A one-dimensional complex A₃B₂ with contact forces

The real line holds three bosons A of mass 5 and charge −1 and two bosons B of mass 9 and charge 4. H = Σpᵢ²/2mᵢ + Σgᵢⱼδ(xᵢ − xⱼ) over ten pairs (ħ = 1), with the charges' products g(AA) = 1, g(AB) = −4 and g(BB) = 16. Is A₃B₂ stable, and where is the bottom E of its spectrum?

Decimal bounds, including those on the margin of stability, are rounded outwards (lower ones down, upper ones up). Percentages come from the printed bounds.

A pair of reduced mass μ has the cusp exp(−κ|x|), with κ = −μg: κ(AA) = −1 × 5/2 = −5/2, κ(AB) = 4 × 45/14 = 90/7 and κ(BB) = −16 × 9/2 = −72. So AB is bound at −½ × 90/7 × 4 = −180/7.

Hall–Post: the internal kinetic energy is the sum of the pairs' relative ones with weights (mᵢ + mⱼ)/33, and each weight divides that pair's energy. Dropping the AA and BB repulsion leaves E ≥ −6 × (180/7)/(14/33) = −17820/49 ≥ −363.6735.

Barta: E is at least the least Hψ/ψ of any positive ψ. The product ψ of the ten cusps cancels every δ, and decays in each gap at the rate a = Σκ of the pairs spanning it. With vᵢ = −∂ᵢ ln ψ/mᵢ, the six orderings up to reflection have
ordering | a | v | Hψ/ψ = −Σ½mv²
AAABB | 145/7, 325/7, 540/7, −234/7 | −29/7, −36/7, −43/7, 86/7, −26/7 | −4205/98 − 3240/49 − 9245/98 − 33282/49 − 3042/49 = −46289/49
AABAB | 145/7, 325/7, −269/7, −234/7 | −29/7, −36/7, 66/7, −1, −26/7 | −4205/98 − 3240/49 − 19602/49 − 5/2 − 3042/49 = −28109/49
AABBA | 145/7, 325/7, −269/7, 145/7 | −29/7, −36/7, 66/7, −46/7, 29/7 | −4205/98 − 3240/49 − 19602/49 − 9522/49 − 4205/98 = −36569/49
ABAAB | 145/7, −269/7, −269/7, −234/7 | −29/7, 46/7, 0, −1, −26/7 | −4205/98 − 9522/49 − 5/2 − 3042/49 = −14789/49
ABABA | 145/7, −269/7, −269/7, 145/7 | −29/7, 46/7, 0, −46/7, 29/7 | −4205/98 − 9522/49 − 9522/49 − 4205/98 = −23249/49
BAAAB | −234/7, −269/7, −269/7, −234/7 | 26/7, 1, 0, −1, −26/7 | −3042/49 − 5/2 − 5/2 − 3042/49 = −6329/49
The least value, in AAABB, proves E ≥ −46289/49 ≥ −944.6735. The rate between AB and A₂B is −269/7, so ψ is not normalizable and is no trial state.

The v need not be a gradient. Squaring ∂ᵢ + mᵢvᵢ proves E ≥ −max Σ½mv² whenever the separation speeds of two neighbours, before and after their exchange, add up to at least −2g: −2 for AA, 8 for AB and −32 for BB. The optimum rounds to this, with v reversed and negated in mirror images.
ordering | v | Σ½mv²
AAABB | −1.63, −2.63, −3.63, 4.37, 0 | 142.8128
AABAB | −3.63, −4.63, 0.78, 0.78, 3.39 | 142.50775
AABBA | −2.5, −3.5, 3.33, −1.92, 3.47 | 142.8411
ABAAB | −4.8, −1.71, 0.88, −0.12, 3.95 | 142.9417
ABABA | −5.1, −1.17, 0, 1.17, 5.1 | 142.3701
BAAAB | −3.91, 1, 0, −1, 3.91 | 142.5929
In AABBA, for instance, AA has 2 × (−1) = −2, AB has 6.83 + 1.17 = 8 with ABABA, BB has 2 × (−5.25) = −10.5 and BA has 5.39 + 2.61 = 8 with AABAB. Hence E ≥ −142.9417.

For an upper bound, let the rate in a gap depend freely on the two groups that it separates: a = 18.2 for A–A₂B₂, 18.1 for B–A₃B, 39.6 for A₂–AB₂, 11.8 for AB–A₂B and 67.3 for B₂–A₃.
ordering | probability | v | Σ½mv² | contacts Σga
AAABB | 0.0197 | −3.64, −4.28, −5.54, 82/15, 181/90 | 308.3 | 18.2 + 39.6 − 269.2 + 289.6 = 78.2
AABAB | 0.1126 | −3.64, −4.28, 139/45, −1.26, 181/90 | 144.0 | 18.2 − 158.4 − 47.2 − 72.4 = −259.8
AABBA | 0.1120 | −3.64, −4.28, 139/45, −32/45, 3.64 | 157.3 | 18.2 − 158.4 + 188.8 − 72.8 = −24.2
ABAAB | 0.3778 | −3.64, 32/45, 0, −1.26, 181/90 | 57.57 | −72.8 − 47.2 + 11.8 − 72.4 = −180.6
ABABA | 0.1879 | −3.64, 32/45, 0, −32/45, 3.64 | 70.80 | −72.8 − 47.2 − 47.2 − 72.8 = −240
BAAAB | 0.1900 | −181/90, 1.26, 0, −1.26, 181/90 | 44.34 | −72.4 + 11.8 + 11.8 − 72.4 = −121.2
The unrounded entries give E ≤ −83.3842, and sums of 3, 8 and 24 such functions, with identical particles told apart and then symmetrized, give −93.1103, −98.4791 and −99.7856 (7.7 s).

Against E ≤ −99.7856, relative gaps are 264% for Hall–Post, 847% for Barta and 43% for the unrounded v, whose bound is −142.7222 (20 ms). Dropping the AA repulsion lowers that to −167.543. Dropping the BB repulsion lowers that to −178.591. Uncertified, the optimum's multipliers (and the trial state) give probability 0.182 (0.323) to ABAAB, 0.173 (0.190) to AABAB and 0.127 (0.174) to ABABA, the trial state's three likeliest orderings, while ⟨δ⟩ is 7.17 (5.86) for AA, 12.79 (9.65) for AB and under 0.01 (0.91) for BB.

The same bound on the fragments gives thresholds of at least −98.8086 for A + A₂B₂, at least −73.1990 for AB + A₂B, at least −65.3437 for B + A₃B, at least −50.8257 for A₂ + AB₂ and 0 for B₂ + A₃. So A₃B₂ is stable, by at least 0.9770, or about 0.98% of |E|.